Keeping one direction of a positive remainder for a well between two plateaus

(a) A particle on the line has H = −d²/dx² + V with V = 4 tanh⁴x − tanh x (ħ²/2m = 1). E₀ is its lowest energy. Compare V with a solvable potential, then improve that bound by the Cauchy–Schwarz inequality.
(b) As in (a), with V = 20 tanh⁴x − tanh x.
(c) As in (a), with V = 36 tanh⁴x − tanh x.

Bounds are rounded outwards (lower ones down, upper ones up). Percentages come from the rounded numbers as printed.

(a) Put t = tanh x ∈ (−1, 1), so that t′ = 1 − t² and V = 4t⁴ − t, which tends to 5 on the left and 3 on the right.

With the Rosen–Morse potential V₀ = 15t²/4 − 3t/4, H₀ has levels eₙ = 15/4 − (3/2 − n)² − (9/64)/(3/2 − n)² while 3/2 − n > √6/4, and a continuum from 3. It has φ = e^(x/4) (sech x)^(3/2) at energy e₀ = 23/16 and a gap Δ = 25/16 above it. The remainder P = V − V₀ + 17/16 is nonnegative,
  V − V₀ + 17/16 = 4t⁴ − 15t²/4 − t/4 + 17/16 = 4(t² − 1/2)² + (1/4)(t − 1/2)² ≥ 0
and dropping it gives E₀ ≥ 23/16 − 17/16 = 3/8.

Keep instead P ≥ |Pφ⟩⟨Pφ|/⟨P⟩ and H₀ ≥ e₀ + Δ(1 − |φ⟩⟨φ|). Their sum exceeds e₀ by at least the lower eigenvalue δ of a 2 × 2 matrix on the span of φ and Pφ, with trace Δ + ⟨P²⟩/⟨P⟩ and determinant Δ⟨P⟩. Averaging over the normalized φ², (n + 3)⟨tⁿ⁺¹⟩ = n⟨tⁿ⁻¹⟩ + (1/2)⟨tⁿ⟩, so ⟨t⟩ = 1/6, ⟨t²⟩ = 13/48, ⟨t³⟩ = 3/32, ⟨t⁴⟩ = 55/384, ⟨t⁵⟩ = 49/768, ⟨t⁶⟩ = 383/4096 and ⟨t⁸⟩ = 2223/32768. Then
  ⟨P⟩ = ⟨4t⁴ − 15t²/4 − t/4 + 17/16⟩ = 55/96 − 65/64 − 1/24 + 17/16 = 37/64
  ⟨P²⟩ = ⟨16t⁸ − 30t⁶ − 2t⁵ + 361t⁴/16 + 15t³/8 − 253t²/32 − 17t/32 + 289/256⟩ = 2223/2048 − 5745/2048 − 49/384 + 19855/6144 + 45/256 − 3289/1536 − 17/192 + 289/256 = 2821/6144
  trace = 25/16 + (2821/6144)/(37/64) = 8371/3552 and determinant = 925/1024
so E₀ ≥ 3/8 + δ = 3/8 + 8371/7104 − √((8371/7104)² − 925/1024) > 0.856. From above, φ itself gives E₀ ≤ 3/8 + 37/64 = 61/64 < 0.954.

So 0.856 ≤ E₀ ≤ 0.954, a gap of 8.0% of the zero-point energy (1.23). Numerically (uncertified) E₀ ≈ 0.9318. On the same scale the lower bounds 0.375 and 0.856 miss it by 45% and 6.2%, and the upper by 1.8%. The projection recovers 86% of what dropping P lost.

(b) Put t = tanh x ∈ (−1, 1), so that t′ = 1 − t² and V = 20t⁴ − t, which tends to 21 on the left and 19 on the right.

With the Rosen–Morse potential V₀ = 12t², H₀ has levels eₙ = 12 − (3 − n)² while 3 − n > 0, and a continuum from 12. It has φ = sech³x at energy e₀ = 3 and a gap Δ = 5 above it. The remainder P = V − V₀ + 29/12 is nonnegative,
  V − V₀ + 29/12 = 20t⁴ − 12t² − t + 29/12 = 20(t² − 1/3)² + (4/3)(t − 3/8)² + 1/144 ≥ 0
and dropping it gives E₀ ≥ 3 − 29/12 = 7/12.

Averaging over the normalized φ², (n + 6)⟨tⁿ⁺¹⟩ = n⟨tⁿ⁻¹⟩, so ⟨t⟩ = 0, ⟨t²⟩ = 1/7, ⟨t³⟩ = 0, ⟨t⁴⟩ = 1/21, ⟨t⁵⟩ = 0, ⟨t⁶⟩ = 5/231 and ⟨t⁸⟩ = 5/429. Then
  ⟨P⟩ = ⟨20t⁴ − 12t² − t + 29/12⟩ = 20/21 − 12/7 + 29/12 = 139/84
  ⟨P²⟩ = ⟨400t⁸ − 480t⁶ − 40t⁵ + 722t⁴/3 + 24t³ − 57t² − 29t/6 + 841/144⟩ = 2000/429 − 800/77 + 722/63 − 57/7 + 841/144 = 54937/16016
  trace = 5 + (54937/16016)/(139/84) = 562351/79508 and determinant = 695/84
so E₀ ≥ 7/12 + δ = 7/12 + 562351/159016 − √((562351/159016)² − 695/84) > 2.062. From above, φ itself gives E₀ ≤ 7/12 + 139/84 = 47/21 < 2.239.

So 2.062 ≤ E₀ ≤ 2.239, a gap of 7.5% of the zero-point energy (2.36). Numerically (uncertified) E₀ ≈ 2.1843. On the same scale the lower bounds 0.583 and 2.062 miss it by 68% and 5.2%, and the upper by 2.3%. The projection recovers 92% of what dropping P lost.

(c) Put t = tanh x ∈ (−1, 1), so that t′ = 1 − t² and V = 36t⁴ − t, which tends to 37 on the left and 35 on the right.

With the Rosen–Morse potential V₀ = 20t², H₀ has levels eₙ = 20 − (4 − n)² while 4 − n > 0, and a continuum from 20. It has φ = sech⁴x at energy e₀ = 4 and a gap Δ = 7 above it. The remainder P = V − V₀ + 17/5 is nonnegative,
  V − V₀ + 17/5 = 36t⁴ − 20t² − t + 17/5 = 36(t² − 3/10)² + (8/5)(t − 5/16)² + 3/800 ≥ 0
and dropping it gives E₀ ≥ 4 − 17/5 = 3/5.

Averaging over the normalized φ², (n + 8)⟨tⁿ⁺¹⟩ = n⟨tⁿ⁻¹⟩, so ⟨t⟩ = 0, ⟨t²⟩ = 1/9, ⟨t³⟩ = 0, ⟨t⁴⟩ = 1/33, ⟨t⁵⟩ = 0, ⟨t⁶⟩ = 5/429 and ⟨t⁸⟩ = 7/1287. Then
  ⟨P⟩ = ⟨36t⁴ − 20t² − t + 17/5⟩ = 12/11 − 20/9 + 17/5 = 1123/495
  ⟨P²⟩ = ⟨1296t⁸ − 1440t⁶ − 72t⁵ + 3224t⁴/5 + 40t³ − 135t² − 34t/5 + 289/25⟩ = 1008/143 − 2400/143 + 3224/165 − 15 + 289/25 = 6206/975
  trace = 7 + (6206/975)/(1123/495) = 715763/72995 and determinant = 7861/495
so E₀ ≥ 3/5 + δ = 3/5 + 715763/145990 − √((715763/145990)² − 7861/495) > 2.646. From above, φ itself gives E₀ ≤ 3/5 + 1123/495 = 284/99 < 2.869.

So 2.646 ≤ E₀ ≤ 2.869, a gap of 7.6% of the zero-point energy (2.95). Numerically (uncertified) E₀ ≈ 2.8101. On the same scale the lower bounds 0.600 and 2.646 miss it by 75% and 5.6%, and the upper by 2.0%. The projection recovers 93% of what dropping P lost.